Second-order bounds on the C1–C2 midpoint density in [1.1.1]propellane

[1.1.1]Propellane, C₅H₆, has the SMILES C1C23CC12C3, whose order numbers its heavy atoms. The conformer taken has these (x, y, z) in Å and their images under x → −x and y → −y: C1 (0, 0, 1.30), C2 (0.79, 0, 0), C3 (0, −1.12, −0.65), H on C1 (0, −0.92, 1.88), H on C3 (0, −1.17, −1.74), H on C3 (0, −2.09, −0.15). Ĥ is the Coulomb Hamiltonian of 10 electrons (26 more are frozen) in 8 orbitals: 5b₂² 8a₁² 1a₂² 3b₁² 9a₁² of Hartree–Fock (RHF) in cc-pVDZ, and the span of their 3 most occupied MP2 natural virtuals. Its rounded integrals define a finite-basis problem, not the continuum one. Energies are in Eh, with totals counted from E(RHF) = −192.707 Eh. The Fock levels are 5b₂ −0.515 (33% on H), 8a₁ −0.514 (33% on H), 1a₂ −0.443, 3b₁ −0.443, 9a₁ −0.366, 4b₁ 0.236, 10a₁ 0.620 (31% on C1) and 6b₂ 0.622. Percentages are uncertified weights of orbitals on atoms (all H together) and, below, of vectors in excitations i → a of the RHF determinant (only the largest are listed).

ψ is the lowest of 318 ¹A₁ states (in C₂v), and A is the C1–C2 midpoint density, the density of all electrons halfway between those nuclei, averaged over its C₂v images (in a₀⁻³). Operators are projected on these states. Enclose ⟨A⟩ in ψ with a width quadratic in the error of the trial states φ: configuration interaction truncated by excitation rank. A sharp floor under the second level may be used. Bounds are rounded outwards. Widths are taken from the printed bounds; other table entries, intermediate steps and diagnostics use unrounded values.

As exceptions, shares of the width and ratios quoted in the text come from the printed numbers. The bound s on the sine of φ's angle to ψ is rounded up.

The one-electron matrix of A has the rounded eigenvalues 0 (×6), 0.0305, 0.04, and the frozen electrons add 0.1303. Filling the unrounded ones from either end with 5 pairs gives A₋ = 0.13 ≤ A ≤ A₊ = 0.272. The second ¹A₁ level (96% 3b₁ → 4b₁), rounded down, is β = 0.350. A verified Cholesky factorization of Ĥ − β plus a rank-one term proves that only ψ lies below it (this step needs the whole matrix, and is not timed below). Let E and a be the means in φ, r = (Ĥ − E)φ, σ = ‖r‖ and f = (A − a)φ. By Temple and Eckart, the sine of φ's angle to ψ is at most s = σ/√(σ² + (β − E)²).

For x ⊥ φ, subtracting [Ĥ, |x⟩⟨φ| − |φ⟩⟨x|] from A leaves ⟨A⟩ unchanged since ψ is an eigenstate (the hypervirial theorem). In φ, the mean becomes a′ = a − 2⟨r, x⟩ and the spread ρ = ‖f − Kx‖, where K is Ĥ − E projected off φ. Splitting ψ along and across φ then puts ⟨A⟩ between a′ ∓ 2sρ + s²(A∓ − a′ ∓ 2σ‖x‖), and solving Kx ≈ f removes the term linear in s.

CISDTQ has E = −0.0576 and σ = 0.005645, so s = 0.005645/√(0.005645² + 0.4076²) ≈ 0.0139. It has a = 0.2380521, ‖f‖ = 0.02867 and ⟨r, f⟩ = 8.88×10⁻⁷. On f, K has mean 0.73615 and root mean square 0.77241, so the best multiple is x = (0.73615/0.77241²) f = 1.23 f, with ρ = 0.02867×√(1 − (0.73615/0.77241)²) ≈ 0.00868. With x minimizing ρ among m vectors f, Kf, …:
m | ms | ρ | ‖x‖ | a′ | 2sρ | lower | upper
0 | – | 0.0287 | 0 | 0.2380521 | 0.000794 | 0.2372 | 0.2389
1 | 0.8 | 0.00868 | 0.0354 | 0.2380499 | 0.000240 | 0.23778 | 0.23830
2 | 2 | 0.00478 | 0.0420 | 0.2380495 | 0.000132 | 0.23789 | 0.23819
4 | 4 | 0.000648 | 0.0473 | 0.2380501 | 1.79×10⁻⁵ | 0.238011 | 0.238075
8 | 6 | 2.81×10⁻⁵ | 0.0475 | 0.2380502 | 7.77×10⁻⁷ | 0.238028 | 0.238058

At m = 8 the bounds are 0.2380502 − 7.77×10⁻⁷ − 0.000192×(0.1081 + 0.00054) and 0.2380502 + 7.77×10⁻⁷ + 0.000192×(0.0339 + 0.00054). The two terms in ρ are then 5.2% of the width, against 93% at m = 0. The last x is 69% 3b₁ → 4b₁ and 26% 8a₁ → 10a₁, and its largest contributions to a′ − a are −1.4×10⁻⁶ (8a₁ 1a₂ 3b₁ 9a₁² → 4b₁² 10a₁² 6b₂), −6.4×10⁻⁷ (8a₁ 1a₂² 9a₁² → 4b₁² 10a₁ 6b₂²) and −1.6×10⁻⁷ (8a₁ 1a₂² 3b₁ 9a₁ → 4b₁ 10a₁² 6b₂²).

Diagonalization gives 0.238050, from which these errors are counted. Each row uses the first m within 15% of its best width, and the last column divides its width by 0.000509, the distance from RHF's 0.237541 to the uncertified true 0.238050 (A₋ or A₊ marks a bound no better than that):
φ | dimension | σ | s | error of a | of the last a′ | width at m = 0 | m used | lower | upper | relative width
RHF | 1 | 0.279 | 0.623 | −0.00051 | −0.00013 | 0.12 | 4 | 0.181 | 0.267 | 170
CISD | 41 | 0.0615 | 0.150 | 4.6×10⁻⁵ | 3.1×10⁻⁶ | 0.021 | 8 | 0.2354 | 0.2390 | 7.1
CISDT | 124 | 0.0591 | 0.144 | −2.6×10⁻⁵ | 2.8×10⁻⁶ | 0.020 | 8 | 0.2356 | 0.2389 | 6.5
CISDTQ | 244 | 0.00565 | 0.0139 | 1.9×10⁻⁶ | 3.4×10⁻⁸ | 0.0017 | 8 | 0.238028 | 0.238058 | 0.059
CISDTQ5 | 301 | 0.00401 | 0.00985 | −1.1×10⁻⁷ | 1.8×10⁻⁸ | 0.0013 | 8 | 0.238039 | 0.238054 | 0.029

From CISD to CISDTQ5, s falls 15-fold, the plain width 16-fold and the corrected one 240-fold. The RHF value, 0.2375406, is first excluded by CISDTQ, and CISDTQ5 proves that correlation in this space raises ⟨A⟩ by 0.000498 to 0.000514 a₀⁻³. Of the uncertified shift, 0.000509, changes of occupation (chiefly 3b₁ −0.013, 9a₁ −0.065, 4b₁ +0.068, 10a₁ +0.013 and 6b₂ +0.013) supply 0.000216. The other 0.000293 is off-diagonal, A_pq times the density matrix, with its largest term from 8a₁–10a₁ (2×0.0166×0.00871 ≈ 0.00029).